Sums of squares for the gap of a qutrit chain with a matrix-product ground state

On an infinite chain with the states |0⟩, |1⟩, |2⟩, Ω has amplitudes ⋯A(s₁)A(s₂)⋯, where
A(0) = [[1,0], [1,0]]
A(1) = [[2,0], [0,0]]
A(2) = [[1,2], [2,0]]
In H = Σhᵢ, each h projects 2 adjacent sites on the kernel of their density matrix in Ω. Bound the bulk gap Δ.

All bounds are rounded outwards (lower ones down, upper ones up). The percentage width comes from the printed bounds, as does the percentage after “at least”, which is rounded down.

The entries of A(s₁)A(s₂) give the 2-site states that occur in Ω:
(1,1): |00⟩ + 2|01⟩ + |02⟩ + 2|10⟩ + 4|11⟩ + 2|12⟩ + 3|20⟩ + 2|21⟩ + 5|22⟩
(1,2): 2|02⟩ + 4|12⟩ + 2|22⟩
(2,1): |00⟩ + 2|01⟩ + |02⟩ + 2|20⟩ + 4|21⟩ + 2|22⟩
(2,2): 2|02⟩ + 4|22⟩
They span 4 of 9 dimensions. Products of length 2 span all 2×2 matrices and 3 sites have exactly 4 zero-energy states. So on any longer stretch those differ only by their end indices, and Ω is the infinite chain's only one. The range of h is the orthogonal complement, spanned by these vectors:
2|00⟩ − |01⟩
2|10⟩ − |11⟩
2|01⟩ − |10⟩ − |21⟩
|11⟩ − 2|20⟩ + |21⟩
4|02⟩ + 2|11⟩ − |12⟩ − 2|22⟩

The transfer map E(X) = ΣA(s)XA(s)ᵀ is [[6,2,2,4], [3,0,4,0], [3,4,0,0], [5,0,0,0]] on X₁₁,X₁₂,X₂₁,X₂₂. From (x + 4)(x − 10)(x² − 8) = 0 its top eigenvalue is λ = 10, with left eigenvector L = [[15,5], [5,6]] and right R = [[2,1], [1,1]]. The next in modulus is −4, so the correlation length is 1.09.

One site has density matrix [[31,40,62], [40,60,80], [62,80,139]]/230. A single mode Σₓe^(ikx)(Oₓ − ⟨O⟩)Ω is orthogonal to Ω, so Δ is at most its energy f/S, where f and S are the Fourier sums over all x of ⟨O₀†HOₓ⟩ and of the connected Cₓ = ⟨O₀†Oₓ⟩. Cₓ and S come from unrounded values:
O | ⟨O⟩ | C₀, C₁, C₂ | f | k | S | Δ ≤
|0⟩⟨0| | 31/230 | 0.117, −62/13225, 0.000703 | 0.1916 + 0.005651 cos k | π | 0.1283 | 1.45
|0⟩⟨1| | 4/23 | 122/529, 12/2645, −32/13225 | 0.381 + 0.0455 cos k | π | 114/529 | 1.56
|0⟩⟨2| | 31/115 | 0.532, −18/13225, 0.00281 | 0.853 + 0.130 cos k | π | 0.541 | 1.34
|1⟩⟨0| | 4/23 | 553/5290, 12/2645, −32/13225 | 0.05484 + 0.03805 cos k | π | 473/5290 | 0.188
|1⟩⟨1| | 6/23 | 102/529, 96/2645, −72/13225 | 132/1145 + 0.0629 cos k | 2π/3 | 114/679 | 0.500
|1⟩⟨2| | 8/23 | 0.483, −18/529, 0.0216 | 0.2443 + 0.07067 cos k | π | 0.6195 | 0.281
|2⟩⟨0| | 31/115 | 0.0621, −18/13225, 0.00281 | 0.0300 + 0.0123 cos k | π | 0.0712 | 0.249
|2⟩⟨1| | 8/23 | 74/529, −18/529, 0.0216 | 0.0495 | π | 146/529 | 0.180
|2⟩⟨2| | 139/230 | 0.239, 0.0413, −0.00619 | 0.1365 + 0.06160 cos k | 2π/3 | 0.2108 | 0.502
Optimizing a plane wave of one tensor B that replaces the A's on 1, 2, 3, 4, 5 sites (8, 24, 72, 216, 648 parameters, 2 s) gives Δ ≤ 0.0967, 0.0952, 0.0949, 0.0949, 0.0949 at k = π.

Lower bounds. Let εₘ be the least nonzero level of m consecutive terms with open ends. Terms more than 1 apart commute, so their products are ≥ 0, and ‖h‖ ≤ 1. Squaring the block and adding its translates, as Knabe did, then gives Δ ≥ (mεₘ − 1)/(m − 1), which no length below makes positive. More flexibly, a semidefinite program makes Σᵢⱼhᵢhⱼ/(m − |i − j|) − γΣhᵢ/m + Y⊗1 − 1⊗Y ≥ 0 on the block, where Y acts on the excited states of m − 1 terms, within each class of strings that they connect. Over all translates Y cancels and only distant products are missing, so H² ≥ γH and Δ ≥ γ.
m | largest matrix | εₘ ≥ | unknowns in Y | γ | seconds
2 | 27 | 0.0944 | 15 | fails (≈ −0.037) | 0.01
3 | 81 | 0.0921 | 276 | 0.0780 | 0.1
4 | 243 | 0.0791 | 3003 | 0.0925 | 9

What mattered at m = 3. Each version of that inequality is limited by a worst block state (uncertified), whose products at distance 0, 1, … add up to about the best γ, in units of its energy. With Y = 0 it has 6, 50, 44% of its energy on successive terms, whereas Y forces equal shares.
version | products by distance | γ
Y = 0 | 1.000, −1.362, 0.002 | none
no products beyond distance 1 | 1.000, −1.001 | none
full | 1.0000, −0.9375, 0.0155 | 0.0780

So 0.0925 ≤ Δ ≤ 0.0949, a width of 2.5% of the upper bound. The level ε₄ ≤ 0.0792, with 16, 22, 34, 28% of its energy on successive terms, lies at least 14% below Δ: the ends put it inside the bulk gap. A ring of 9 sites has gap 0.108 (uncertified), but these bounds are for the infinite chain.